Closed-form bounds for octacene in the Hubbard model

The molecule is C₃₄H₂₀, with the SMILES c1ccc2cc3cc4cc5cc6cc7cc8ccccc8cc7cc6cc5cc4cc3cc2c1. Its 34 carbons, numbered in that order, have one π orbital each, and the 41 bonds are 1–2–…–34, 1–34, 4–33, 6–31, 8–29, 10–27, 12–25, 14–23 and 16–21. The Hamiltonian is H = −t Σ hᵢⱼ + U Σ nᵢ↑nᵢ↓, where hᵢⱼ = Σσ (c†ᵢσ cⱼσ + h.c.) hops along a bond. Here t = 1 and U = 4, so energies are in units of t.

We bracket E₀, the lowest energy of this finite lattice model with 34 π electrons, from the bond graph and its spectrum. Working figures are rounded, while bounds come from interval arithmetic.

Bounds are rounded outwards (lower ones down, upper ones up), and working figures to the nearest. Gaps and percentages come from the printed bounds.

The graph is bipartite, with the 17 atoms 1, 3, 5, 7, 9, 11, 13, 15, 17, 19, 21, 23, 25, 27, 29, 31 and 33 on one sublattice and 17 on the other, so by Lieb's theorem the ground state has spin 0. Its adjacency matrix A has no zero eigenvalues, and the eigenvalues are ±x, where y = x² solves y¹⁷ − 41y¹⁶ + 758y¹⁵ − … − 81 = 0. So x = 2.53209, 2.44476, 2.30278, 2.11161, 1.87939, 1.61803, 1.53209, 1.44476, 1.34730, 1.30278, 1.11161, 1.10878, 1, 0.87939, 0.61803, 0.34730 and 0.10878. Dropping the repulsion gives E₀ ≥ −2Σx ≥ −47.379.

At half filling the repulsion equals 2Σ(nᵢ − 1)². Shared equally among each atom's bonds, it leaves 41 dimers, whose lowest states are singlets at w/2 − √(w²/4 + 4), with w the mean of 4/degree over the two ends.

degrees | bonds | w | energy ≥
2 and 2 | 6 | 2 | −1.2361
2 and 3 | 28 | 5/3 | −1.3334
3 and 3 | 7 | 4/3 | −1.4416

These add up to −54.8430, worse than dropping the repulsion. Give each atom all of its repulsion and half of each hop. Its d neighbours act as one orbital with hopping √d/2, so that star's lowest energy is 1 − √(1 + d). With 20 of degree 2 and 14 of degree 3, E₀ ≥ −20×0.7321 − 14×1.0000 = −28.6420.

Langer and Mattis's bound splits H − 34 by spin, into two copies of Tσ + Σsᵢ(nᵢσ − ½), where Tσ is one spin's hopping and sᵢ = 2nᵢ,−σ − 1 = ±1 is conserved. With s the diagonal matrix of those signs, each is at least −½tr√(A² + 1 − (As + sA)). Changing sign on one sublattice reverses only the last term, so by concavity it can be dropped:
E₀ ≥ 34 − tr√(A² + 1) ≈ 34 − 2(2.7224 + 2.6414 + 2.5105 + 2.3364 + 2.1289 + 1.9021 + 1.8296 + 1.7571 + 1.6779 + 1.6423 + 1.4952 + 1.4931 + 1.4142 + 1.3317 + 1.1756 + 1.0586 + 1.0059) = −26.2458, and the certified bound is E₀ ≥ −26.246.

For upper bounds, let the two spins fill the negative levels of −A with opposite staggered potentials ±Δ. At Δ = 1.5, with ω = √(x² + Δ²), each eigenvalue ±x contributes −x²/ω to the hopping energy and Δ/ω to the total staggered moment.

x | eigenvalues | ω | x²/ω | Δ/ω
2.53209 | 2 | 2.94304 | 2.17852 | 0.50968
2.44476 | 2 | 2.86825 | 2.08380 | 0.52297
2.30278 | 2 | 2.74824 | 1.92952 | 0.54580
2.11161 | 2 | 2.59015 | 1.72148 | 0.57912
1.87939 | 2 | 2.40460 | 1.46890 | 0.62380
1.61803 | 2 | 2.20636 | 1.18658 | 0.67985
1.53209 | 2 | 2.14413 | 1.09476 | 0.69958
1.44476 | 2 | 2.08263 | 1.00226 | 0.72024
1.34730 | 2 | 2.01624 | 0.90030 | 0.74396
1.30278 | 2 | 1.98677 | 0.85427 | 0.75499
1.11161 | 2 | 1.86700 | 0.66185 | 0.80343
1.10878 | 2 | 1.86531 | 0.65908 | 0.80416
1.00000 | 2 | 1.80278 | 0.55470 | 0.83205
0.87939 | 2 | 1.73877 | 0.44476 | 0.86268
0.61803 | 2 | 1.62233 | 0.23544 | 0.92460
0.34730 | 2 | 1.53968 | 0.07834 | 0.97423
0.10878 | 2 | 1.50394 | 0.00787 | 0.99738

The hopping energy is −34.12486, and the moment per atom is m = 0.739913. Each atom's double occupancy is (1 − mᵢ²)/4, and uneven moments only lower the total, so this spin-density wave's repulsion is at most 34(1 − m²) ≈ 15.38598, and E₀ ≤ −18.738. A self-consistent unrestricted determinant reaches −18.811, with |n↑ − n↓| = 0.78 (5, 7, 9, 11, 13, 15, 22, 24, 26, 28, 30, 32), 0.77 (3, 17, 20, 34), 0.76 (1, 2, 18, 19) and 0.67 (4, 6, 8, 10, 12, 14, 16, 21, 23, 25, 27, 29, 31, 33) on the atoms in brackets.

The free determinant Φ can also be mixed with Σ(nᵢ↑ − ½)(nᵢ↓ − ½)Φ. Φ's bond orders pᵢⱼ = (sign A)ᵢⱼ are 0.578 (1–2), 0.743 (1–34), 0.528 (3–4), 0.623 (4–5), 0.471 (4–33), 0.576 (5–6), 0.601 (6–7), 0.447 (6–31), 0.588 (7–8), 0.594 (8–9), 0.441 (8–29), 0.592 (9–10) and 0.439 (10–27) up to symmetry. Before rounding, they have Σp⁴ = 5.352 over all pairs and Σp³ = 8.336 over bonds. By Wick's theorem the new state has norm² v = (34 + 2×5.352)/16 = 2.794, and lies (47.379 + 2×8.336)/(4v) = 5.731 above Φ. This two-state mixture has about −13.379 + 2.8655 − √(2.8655² + 16v), and gives E₀ ≤ −17.787.

A product of singlets puts the six-electron ground state on the hexagons {1, 2, 3, 4, 33, 34}, {6, 7, 8, 29, 30, 31}, {10, 11, 12, 25, 26, 27} and {14, 15, 16, 21, 22, 23} (at most −3.6687 each) and the two-electron one on 17–18 and 19–20 (2 − √8 = −0.8284 each), and leaves one electron on each of atoms 5, 9, 13, 24, 28 and 32. The other 15 bonds average to zero, so E₀ ≤ −16.331.

With the unrestricted determinant, −26.246 ≤ E₀ ≤ −18.811, a gap of 40% of that state's binding energy from separate atoms. The ground state is also a trial state at any other U′, with energy E₀ + (U′ − 4)D, where D = Σ⟨nᵢ↑nᵢ↓⟩. Langer and Mattis's bound is −43.462 at U′ = 0.5 and −12.025 at U′ = 12.5, so (−12.025 + 18.811)/8.5 ≤ D ≤ (−18.811 + 43.462)/3.5. The mean double occupancy D/34 therefore lies between 0.023 and 0.208.